Stability against breakup of charges (+4, −1, −1, −1) of masses (∞, 1, 1, 1) in a plane

Four point charges move in a continuous plane, with H = Σ pᵢ²/2mᵢ + Σᵢ<ⱼ qᵢqⱼ/rᵢⱼ and ħ = 1. Particles 1 to 4 have charges +4, −1, −1, −1 and masses ∞, 1, 1, 1. E is the bottom of the spectrum. No exclusion principle is imposed, as if identical particles were bosons or all had different internal states. Labels such as 12 name groups of particles. Is there a bound state, and by how much?

All bounds are rounded outwards (lower ones down, upper ones up). Percentages come from the printed numbers and, except the first trial function's, are rounded down.

By the HVZ theorem the continuum starts at the lowest breakup into two fragments. A trial energy proves binding only against lower bounds on those. A fragment with no attraction counts as 0, and a pair with attraction −g/r and ν = 1/mᵢ + 1/mⱼ has −2g²/ν. Triples are bounded below by a verified local energy (Barta) or by their pairs. Upper bounds come from Gaussians or from their own breakups. Rounded outwards:
12, 13, 14: g = 4, ν = 1, energy −32
123, 124, 134: [−55.314, −55.197], at least 72% below its pair 12

The breakups, up to symmetry, are:
fragments | their charges | energy
123 + 4 | +2, −1 | [−55.314, −55.197]
12 + 34 | +3, −2 | −32
234 + 1 | −3, +4 | 0
The lowest is 123 + 4. If the lowest breakup has oppositely charged fragments, their 1/r tail binds them. Here every breakup is of that type. So the system is bound whatever a trial function gives.

A first trial function is exp(−Σ aᵢⱼrᵢⱼ²), with a₁₂ = a₁₃ = a₁₄ = 17 and the rest zero. Its kinetic energy is Σaν ≈ (3 × 17 × 1) ≈ 51.0. Each ⟨1/r⟩ is √(2π/Ω), where Ω is the pair's resistance in a network of conductances aᵢⱼ: Ω₁₂ = Ω₁₃ = Ω₁₄ = 0.05882, Ω₂₃ = Ω₂₄ = Ω₃₄ = 0.1176. The potential energy is −12 × 10.34 + 3 × 7.309 ≈ −102.2. The total, about −51.2, is 7.4% short of −55.314.

Sums of such Gaussians, symmetrized and with every aᵢⱼ locally optimized as a random search adds terms, under a growing cap on their widths, give in ball arithmetic the upper bounds U. Margins are relative, and rounded down.
Gaussians | U | margin below −55.314 | below −55.197 (no proof) | seconds
1 | −61.5 | 11.1% | 11.4% | 0.02
3 | −69.8 | 26.1% | 26.4% | 0.07
8 | −70.6 | 27.6% | 27.9% | 0.3
20 | −70.808 | 28.0% | 28.2% | 0.8
60 | −70.824 | 28.0% | 28.3% | 2.0
200 | −70.824 | 28.0% | 28.3% | 7.2

U first passes −55.314 with one Gaussian. The system is bound, by at least 15.5. A separate splitting of H into triples gives E ≥ −71.50, so the binding energy is at most 16.4.

In the last trial state (⟨1/r⟩ is rounded so as to raise the energy, and ⟨r⟩ is uncertified):
pairs | qᵢqⱼ | ⟨1/r⟩ | ⟨r⟩ | ⟨r⟩ of the pair alone
12, 13, 14 | −4 | 13.646 | 0.155 | 0.125
23, 24, 34 | +1 | 7.3702 | 0.235 | –